One biased qubit and three modes with longitudinal, transverse and quadrature coupling

With Pauli matrices X, Y, Z and untruncated oscillators a, b and c, in units of a's quantum,
H = 0.5(X + Z) + a†a + 1.5b†b + 1.5c†c + 0.8Z(a + a†) + X(b + b†) + [0.4iYc† + h.c.].
Bound the ground energy E from below, by sums of squares and by constraints on the ground state's moments.

Bounds are rounded outwards (lower ones down, upper ones up). Gaps and percentages come from the printed numbers, unless stated otherwise.

H is real. A Ritz state with up to 10 quanta gives E ≤ −1.59161843, which is S ≈ 0.885 below the uncoupled level at −0.707. Dropping the squares A†A with A = 0.8Z + a, 1.5A†A with A = (2/3)X + b and 1.5A†A with A = (4/15)iY + c leaves −106/75 + 0.5(X + Z), so E ≥ −2.1205, a gap of 0.60 S.

Any other squares A†A may be dropped too, if what remains acts on the qubit alone. Letting A combine a, a†, b, b†, c, c† and qubit operators of the same symmetry gives −1.8141, closing 58% of that gap. Further terms in A, the best pair first, with the runners-up in brackets:
iYa and iYa†: −1.6536, 88% closed (in their place, the pair with iYb would reach about −1.6547 and that with Xa −1.7179).
Zc and Zc†: −1.6332, 92% closed (in their place, the pair with Xa would reach about −1.6395 and that with Zb −1.6433).
Xa and Xa†: −1.6183, 95% closed (in their place, the pair with Zb would reach about −1.6209 and that with Xb −1.6215).
Zb and Zb†: −1.6067, 97% closed (in their place, the pair with Xb would reach about −1.6087 and that with Za −1.6155).
iYb and iYb†: −1.5984, 99% closed (in their place, the pair with Xb would reach about −1.6013 and that with Za −1.6062).

Pruned and rounded, such a certificate is H = R + Σ Qᵢⱼvᵢ†vⱼ, with Q positive semidefinite and given by its lower triangle:
v = (X, iY, Z, a, a†, b, b†, c, iYa, iYa†),
Q = [0.928; −0.25, 0.413; −0.145, 0.25, 0.234; 0.036, 0.088, 0.073, 0.046; −0.064, 0.088, 0.077, 0.025, 0.027; 0.8, −0.101, 0.101, 0.033, 0.001, 1.413; 0.2, −0.101, −0.101, −0.001, −0.033, 0, 0.087; 0, 0.4, 0, 0, 0, 0, 0, 1.5; −0.538, −0.031, 0.03, −0.131, 0.003, 0, −0.205, 0, 0.895; −0.112, 0.031, −0.002, 0.003, 0.004, −0.205, 0, 0, −0.025, 0.032].
Expanding reproduces H's terms with oscillators, for example:
Za: 0.538 + 0.112 + 0.073 + 0.077 = 0.8
Xb: 0.8 + 0.2 = 1
iYc: −0.4
a†a: 0.046 + 0.027 + 0.895 + 0.032 = 1
b†b: 1.413 + 0.087 = 1.5
c†c: 1.5
a: −0.031 + 0.031 = 0
Xa: 0.036 − 0.064 + 0.03 − 0.002 = 0
iYa: −0.088 + 0.088 = 0
iYb: 0.101 − 0.101 = 0
What remains is R = −1.721, so E ≥ −1.721. This short version closes 76% of the first gap.

Allowing every A that is linear in the oscillators is the same as minimizing ⟨H⟩ over moments of degree 2 with all ⟨A†A⟩ ≥ 0, and gives −1.5961. An eigenstate also has ⟨[H, O]⟩ = 0, which that optimum violates. Of the most violated cases, these four gain most, with shares from unrounded bounds:
[H, Xb] = −1 − 1.5Xb + iYb + 1.6i(Yab + Ya†b) − 0.8(Zbc − Zc†b) has the mean 0.026. Imposed alone, it closes 4.2% of what is left.
[H, iYa] = 0.8X + Xa − Za − iYa + 1.6(Xa² + Xa†a) − 2(Zab + Zb†a) has the mean −0.019. Imposed alone, it closes under 1% of what is left.
[H, Xa] = 0.8iY − Xa + iYa + 1.6i(Ya² + Ya†a) − 0.8(Zac − Zc†a) has the mean 0.0078. Imposed alone, it closes under 1% of what is left.
[H, Za] = −0.8 − iYa − Za − 2i(Yab + Yb†a) + 0.8(Xac − Xc†a) has the mean 0.0051. Imposed alone, it closes under 1% of what is left.
A ground state has ⟨O†[H, O]⟩ ≥ 0 as well, since O cannot lower its energy. The cases that limit the fourth moments are
O = a²: ⟨1.6Za†²a + 2a†²a²⟩ ≤ 0.
O = ab: ⟨Xa†b†a + 0.8Za†b†b + 2.5a†b†ab⟩ ≤ 0.
O = ac: ⟨0.4iYa†c†a + 0.8Za†c†c + 2.5a†c†ac⟩ ≤ 0.
O = b²: ⟨2Xb†²b + 3b†²b²⟩ ≤ 0.
O = bc: ⟨0.4iYb†c†b + Xb†c†c + 3b†c†bc⟩ ≤ 0.
O = c²: ⟨0.8iYc†²c + 3c†²c²⟩ ≤ 0.

In the table O runs over the products whose commutator fits the degree, and ⟨Oᵢ†[H, Oⱼ]⟩ is a positive matrix.
constraints | moments | lower bound | gap/S | time
degree 2: squares | 59 | −1.5961 | 0.0051 | 10 ms
and [H, O] | 59 | −1.5945 | 0.0033 | 20 ms
and O†[H, O] | 59 | −1.5945 | 0.0033 | 30 ms
degree 4: squares alone | 429 | −1.5961 | 0.0051 | 0.3 s
and O†[H, O] for O = a², ab, ac, b², bc, c² | 429 | −1.59188 | 3.0e-4 | 0.3 s
and [H, O] | 429 | −1.59174 | 1.4e-4 | 0.4 s
and O†[H, O] | 429 | −1.59161854 | 1.2e-7 | 0.8 s
Squares of degree 4 alone gain nothing, as their quartic terms cannot cancel. The solver's residuals are bounded with the ground state's ‖aᵏψ‖ ≤ 0.8ᵏ, ‖bᵏψ‖ ≤ (2/3)ᵏ and ‖cᵏψ‖ ≤ (4/15)ᵏ, which follow from taking those powers for O. Maximizing ⟨H⟩ under the last row's constraints gives E ≤ −1.5916119 with no trial state.

With ⟨H⟩ held below the Ritz bound, the sixth row encloses these moments of the equal mixture of ground states:
moment | first row's optimum (uncertified) | proved
⟨X⟩ | −0.587 | [−0.5945, −0.5941]
⟨Z⟩ | −0.638 | [−0.6462, −0.6458]
⟨Za⟩ | −0.470 | [−0.4662, −0.4657]
⟨Xb⟩ | −0.404 | [−0.3995, −0.3991]
⟨iYc⟩ | 0.079 | [0.0778, 0.0780]
⟨a²⟩ | 0.376 | [0.3725, 0.3730]
⟨a†a⟩ | 0.312 | [0.3100, 0.3105]
⟨b†b⟩ | 0.211 | [0.2092, 0.2096]
⟨c†c⟩ | 0.007 | [0.0070, 0.0072]